Two-electron density-matrix bounds for gallane (GaH₃) with Ga–H1 at 2.7 Å, (6e, 7o)

The model geometry is planar D3h, with these bond lengths in Å: each Ga–H 1.57. From there Ga–H1 is set to 2.7 Å, the pieces moving rigidly. H is the Coulomb Hamiltonian of 6 electrons in the 7 natural orbitals of a ¹A₁ CASSCF/cc-pVDZ solution, with 14 inner orbitals (7 a₁, 1 a₂, 3 b₁, 3 b₂) kept full. This finite model is defined by its integrals in double precision, and its lower bounds say nothing about the continuum.

Orbitals (C2v labels; main atomic weights):
1 (a₁): σ(Ga–H2, Ga–H3); Ga 4s 49%, H2/H3 1s 46%
2 (b₂): σ(Ga–H2, Ga–H3); H2/H3 1s 60%, Ga 4p 39%
3 (a₁): σ(Ga–H1); H1 1s 55%, Ga 4p 32%
4 (a₁): σ*(Ga–H1); H1 1s 43%, Ga 4p 30%
5 (a₁): σ*(Ga–H2, Ga–H3); H2/H3 1s 43%, Ga 4p 30%
6 (b₂): σ*(Ga–H2, Ga–H3); Ga 4p 56%, H2/H3 1s 39%
7 (b₁): Ga 4pπ

The determinant Φ with occupations |2220000⟩ lies at −1924.8164 hartree. E is H's lowest singlet eigenvalue, in millihartree (mEh) from there, and −E will be called the correlation energy. How closely does each positivity condition bound E, and what does it forbid?

Energy bounds are rounded outwards (lower ones down, upper ones up). The gaps and percentages that follow come from the printed numbers, and are rounded down where marked ≥.

⟨H⟩ is linear in the one- and two-electron density matrices (the moments), so its minimum under conditions that every state obeys is a lower bound, here certified in interval arithmetic. The minimizing moments are called the optimum. With annihilators a, occupations n = a†a and their total N, ⟨B†B⟩ ≥ 0 for any linear combination B of monomials aa (D), a†a† (Q) or a†a (G). For aaa (T1) or a†aa (T2), the three-electron terms cancel in ⟨B†B + BB†⟩ ≥ 0. The moments are spin-invariant, and obey the sum rules ⟨X(N − 6)⟩ = ⟨XS_z⟩ = 0 for X = 1 or a†a. So the 6 electrons form 6 singlet and 9 triplet pairs, and the 8 holes 10 and 18. The 245 distinct moments fill blocks of these sizes.
operators | A₁ | A₂ | B₁ | B₂
D, Q, spin 0 | 14 | 2 | 4 | 8
D, Q, spin 1 | 7 | 2 | 4 | 8
G, spin 0 | 21 | 4 | 8 | 16
G, spin 1 | 21 | 4 | 8 | 16
T1, spin 1/2 | 40 | 16 | 20 | 36
T1, spin 3/2 | 8 | 8 | 7 | 12
T2, spin 1/2 | 124 | 48 | 61 | 110
T2, spin 3/2 | 48 | 24 | 27 | 48

H couples Φ by V = 134 mEh to a function with occupations |2202000⟩ that lies Δ = 352 above it, so those two alone reach about Δ/2 − √(V² + Δ²/4) = −45. Full CI (152 ¹A₁ functions) gives a state Ψ with the leading weights |2220000⟩ 0.872, |2202000⟩ 0.098, |1120110⟩ 0.0056, |2020200⟩ 0.0040, |2021100⟩ 0.0030, |0220002⟩ 0.0028 and occupations 1.976, 1.968, 1.794, 0.211, 0.026, 0.017, 0.008. Ψ proves E ≤ −79.9923 and is numerically exact, so a lower bound's gap to that is its own slack. Among cheaper upper bounds, CISD (35 functions) gives −75.2, CISDT (80 functions) gives −76.2 and CISDTQ (130 functions) gives −79.934.

In the ladder, Pauli caps each spin orbital at one electron. An eigenvalue is the least value of a condition's mean square over B with coefficients of norm 1, and the last column has those below −10⁻⁵ of the next two conditions, at each optimum.
conditions | E ≥ | gap | gap over −E | seconds | eigenvalues
D | −1447 | 1367.0077 | 1709% | 0.07 | Q −2.0, G −6.0
D+Pauli | −1109 | 1029.0077 | 1286% | 0.07 | Q −1.0, G −1.7
DQ | −130.9 | 50.9077 | 64% | 0.1 | G −0.19, T1 −0.12
DG | −89.32 | 9.3277 | 12% | 0.2 | Q −0.034, T1 −0.036
DQG | −86.79 | 6.7977 | 8.5% | 0.2 | T1 −0.0091, T2 −0.014
DQG+T1 | −82.14 | 2.1477 | 2.7% | 0.4 | T2 −0.0023
DQG+T2 | −80.1014 | 0.1091 | 0.14% | 1.6 | T1 −0.00009
DQG+T1+T2 | −80.0900 | 0.0977 | 0.12% | 1.8 | –

D alone lets orbital 2 [σ(Ga–H2, Ga–H3)] hold 2.96 electrons, and Pauli closes 25% of the D gap.

The D+Pauli optimum violates Q, for example on orbitals 1, 2 [σ(Ga–H2, Ga–H3)]. Take B₁ = a†₂↑a†₂↓ and B₂ = a†₁↑a†₁↓.
rounded mean of | Ψ | D+Pauli
B₁†B₁ = (1−n₂↑)(1−n₂↓) = 1 − n₂↑ − n₂↓ + n₂↑n₂↓ | 0.011 | 0.101
B₂†B₂ = (1−n₁↑)(1−n₁↓) = 1 − n₁↑ − n₁↓ + n₁↑n₁↓ | 0.007 | −0.068
B₁†B₂ = a₂↓a₂↑a†₁↑a†₁↓ = a†₁↑a†₁↓a₂↓a₂↑ | 0.006 | −0.950
The last column's −0.068 for B₂ is already impossible, and the cross term makes it worse. For B = B₁ + B₂, ⟨B†B⟩ = 0.101 − 0.068 − 2×0.950 = −1.867, against 0.030 in Ψ. In all, Q closes 95% of the D+Pauli gap. Imposing this 2×2 block alone gives E ≥ −917, or 20% of the gain from Q. All of Q on these 2 orbitals gives E ≥ −670, or 45% of that gain.

The DQ optimum violates G, for example on orbitals 3 [σ(Ga–H1)], 4 [σ*(Ga–H1)] and 7 [Ga 4pπ]. Take B₁ = a†₄↑a₇↓ and B₂ = a†₃↑a₇↓.
rounded mean of | Ψ | DQ
B₁†B₁ = (1−n₄↑)n₇↓ = n₇↓ − n₄↑n₇↓ | 0.003 | 0.010
B₂†B₂ = (1−n₃↑)n₇↓ = n₇↓ − n₃↑n₇↓ | 0.001 | 0.002
B₁†B₂ = −n₇↓a†₃↑a₄↑ | 0.000 | −0.046
In the last column the cross term's size exceeds the Cauchy–Schwarz limit √(0.010×0.002) = 0.004. For B = B₁ + B₂, ⟨B†B⟩ = 0.010 + 0.002 − 2×0.046 = −0.080, against 0.004 in Ψ. In all, G closes 87% of the DQ gap. Imposing this 2×2 block alone gives E ≥ −129.8, or 2.5% of the gain from G. All of G on these 3 orbitals gives E ≥ −127.5, or 7.7% of that gain.

The DG optimum violates Q, for example on orbitals 2 [σ(Ga–H2, Ga–H3)], 3 [σ(Ga–H1)] and 4 [σ*(Ga–H1)]. Take B₁ = a†₂↑a†₂↓ and B₂ = a†₃↑a†₄↓.
rounded mean of | Ψ | DG
B₁†B₁ = (1−n₂↑)(1−n₂↓) = 1 − n₂↑ − n₂↓ + n₂↑n₂↓ | 0.011 | 0.009
B₂†B₂ = (1−n₃↑)(1−n₄↓) = 1 − n₃↑ − n₄↓ + n₃↑n₄↓ | 0.002 | 0.006
B₁†B₂ = a₂↓a₂↑a†₃↑a†₄↓ = a†₃↑a†₄↓a₂↓a₂↑ | 0.000 | 0.016
In the last column the cross term's size exceeds the Cauchy–Schwarz limit √(0.009×0.006) = 0.007. For B = B₁ − B₂, ⟨B†B⟩ = 0.009 + 0.006 − 2×0.016 = −0.017, against 0.013 in Ψ. In all, Q closes 27% of the DG gap. Imposing this 2×2 block alone gives E ≥ −89.30, or 0.8% of the gain from Q. All of Q on these 3 orbitals gives E ≥ −89.08, or 9.5% of that gain.

The DQG optimum violates T1, for example on orbitals 2 [σ(Ga–H2, Ga–H3)], 4 [σ*(Ga–H1)] and 5, 6 [σ*(Ga–H2, Ga–H3)]. Take B₁ = a₆↑a₅↑a₂↓ and B₂ = a₆↑a₄↑a₂↓ (braces are anticommutators).
rounded mean of | Ψ | DQG
{B₁†, B₁} = n₂↓n₅↑n₆↑ + (1−n₂↓)(1−n₅↑)(1−n₆↑) = 1 − n₂↓ − n₅↑ − n₆↑ + n₂↓n₅↑ + n₂↓n₆↑ + n₅↑n₆↑ | 0.0032 | 0.0043
{B₂†, B₂} = n₂↓n₄↑n₆↑ + (1−n₂↓)(1−n₄↑)(1−n₆↑) | 0.0078 | 0.0034
{B₁†, B₂} = [n₂↓n₆↑ − (1−n₂↓)(1−n₆↑)]a†₅↑a₄↑ = −(1 − n₂↓ − n₆↑)a†₅↑a₄↑ | 0.0044 | 0.0068
In the last column the cross term's size exceeds the Cauchy–Schwarz limit √(0.0043×0.0034) = 0.0038. For B = B₁ − B₂, ⟨B†B + BB†⟩ = 0.0043 + 0.0034 − 2×0.0068 = −0.0059, against 0.0022 in Ψ. In all, T1 closes 68% of the DQG gap. Imposing this 2×2 block alone gives E ≥ −86.69, or 2.2% of the gain from T1. All of T1 on these 4 orbitals gives E ≥ −86.66, or 2.8% of that gain.

The DQG optimum violates T2, for example on orbitals 1, 2 [σ(Ga–H2, Ga–H3)], 3 [σ(Ga–H1)], 4 [σ*(Ga–H1)] and 6 [σ*(Ga–H2, Ga–H3)]. Take B₁ = a†₆↓a₄↓a₃↑ and B₂ = a†₁↑a₃↑a₂↑.
rounded mean of | Ψ | DQG
{B₁†, B₁} = n₃↑n₄↓(1−n₆↓) + (1−n₃↑)(1−n₄↓)n₆↓ = n₆↓ + n₃↑n₄↓ − n₃↑n₆↓ − n₄↓n₆↓ | 0.0042 | 0.0033
{B₂†, B₂} = (1−n₁↑)n₂↑n₃↑ + n₁↑(1−n₂↑)(1−n₃↑) | 0.0119 | 0.0025
{B₁†, B₂} = −[n₃↑ + (1−n₃↑)]a†₁↑a†₄↓a₆↓a₂↑ = −a†₁↑a†₄↓a₆↓a₂↑ | −0.0029 | −0.0053
In the last column the cross term's size exceeds the Cauchy–Schwarz limit √(0.0033×0.0025) = 0.0029. For B = B₁ + B₂, ⟨B†B + BB†⟩ = 0.0033 + 0.0025 − 2×0.0053 = −0.0048, against 0.0103 in Ψ. In all, T2 closes 98% of the DQG gap. Imposing this 2×2 block alone gives E ≥ −86.74, or 0.7% of the gain from T2. All of T2 on these 5 orbitals gives E ≥ −85.35, or 22% of that gain.

The DQG+T1 optimum violates T2, for example on orbitals 4 [σ*(Ga–H1)] and 5, 6 [σ*(Ga–H2, Ga–H3)]. Take B₁ = a†₅↓a₆↑a₄↑ and B₂ = a†₆↓a₅↑a₄↑.
rounded mean of | Ψ | DQG+T1
{B₁†, B₁} = n₄↑(1−n₅↓)n₆↑ + (1−n₄↑)n₅↓(1−n₆↑) = n₅↓ − n₄↑n₅↓ + n₄↑n₆↑ − n₅↓n₆↑ | 0.00666 | 0.00608
{B₂†, B₂} = n₄↑n₅↑(1−n₆↓) + (1−n₄↑)(1−n₅↑)n₆↓ | 0.00388 | 0.00291
{B₁†, B₂} = −[n₄↑ + (1−n₄↑)]a†₆↑a†₆↓a₅↓a₅↑ = −a†₆↑a†₆↓a₅↓a₅↑ | −0.00458 | −0.00458
In the last column the cross term's size exceeds the Cauchy–Schwarz limit √(0.00608×0.00291) = 0.00421. For B = 2B₁ + 3B₂, ⟨B†B + BB†⟩ = 4×0.00608 + 9×0.00291 − 12×0.00458 = −0.00445, against 0.00660 in Ψ. In all, T2 closes 95% of the DQG+T1 gap. Imposing this 2×2 block alone gains next to nothing. All of T2 on these 3 orbitals gains next to nothing.

The optima's moments, here and above, are uncertified. In this selection, n with no arrow counts both spins, and S is an orbital's spin.
rounded mean of | Ψ | DQG+T1+T2 | DQG+T1 | DQG | DQ
n₁ | 1.976 | 1.976 | 1.974 | 1.970 | 1.886
n₂ | 1.968 | 1.968 | 1.964 | 1.964 | 1.869
n₃ | 1.794 | 1.794 | 1.789 | 1.783 | 1.673
n₄ | 0.211 | 0.211 | 0.216 | 0.214 | 0.326
n₅ | 0.026 | 0.026 | 0.027 | 0.030 | 0.072
n₆ | 0.017 | 0.017 | 0.018 | 0.021 | 0.045
n₇ | 0.008 | 0.008 | 0.011 | 0.018 | 0.129
a†₄↑a†₄↓a₃↓a₃↑ | −0.299 | −0.299 | −0.300 | −0.301 | −0.312
a†₅↑a†₅↓a₂↓a₂↑ | −0.066 | −0.066 | −0.064 | −0.069 | −0.119
a†₇↑a†₇↓a₁↓a₁↑ | −0.056 | −0.056 | −0.064 | −0.083 | −0.183
S₁·S₂ | −0.007 | −0.007 | −0.006 | −0.002 | 0.025
S₅·S₆ | −0.006 | −0.006 | −0.005 | −0.002 | −0.011

So −80.0900 ≤ E ≤ −79.9923. CISD provably holds at least 75.2/86.79 ≥ 86.6% of the correlation energy by DQG, and 75.2/80.0900 ≥ 93.8% by DQG+T1+T2.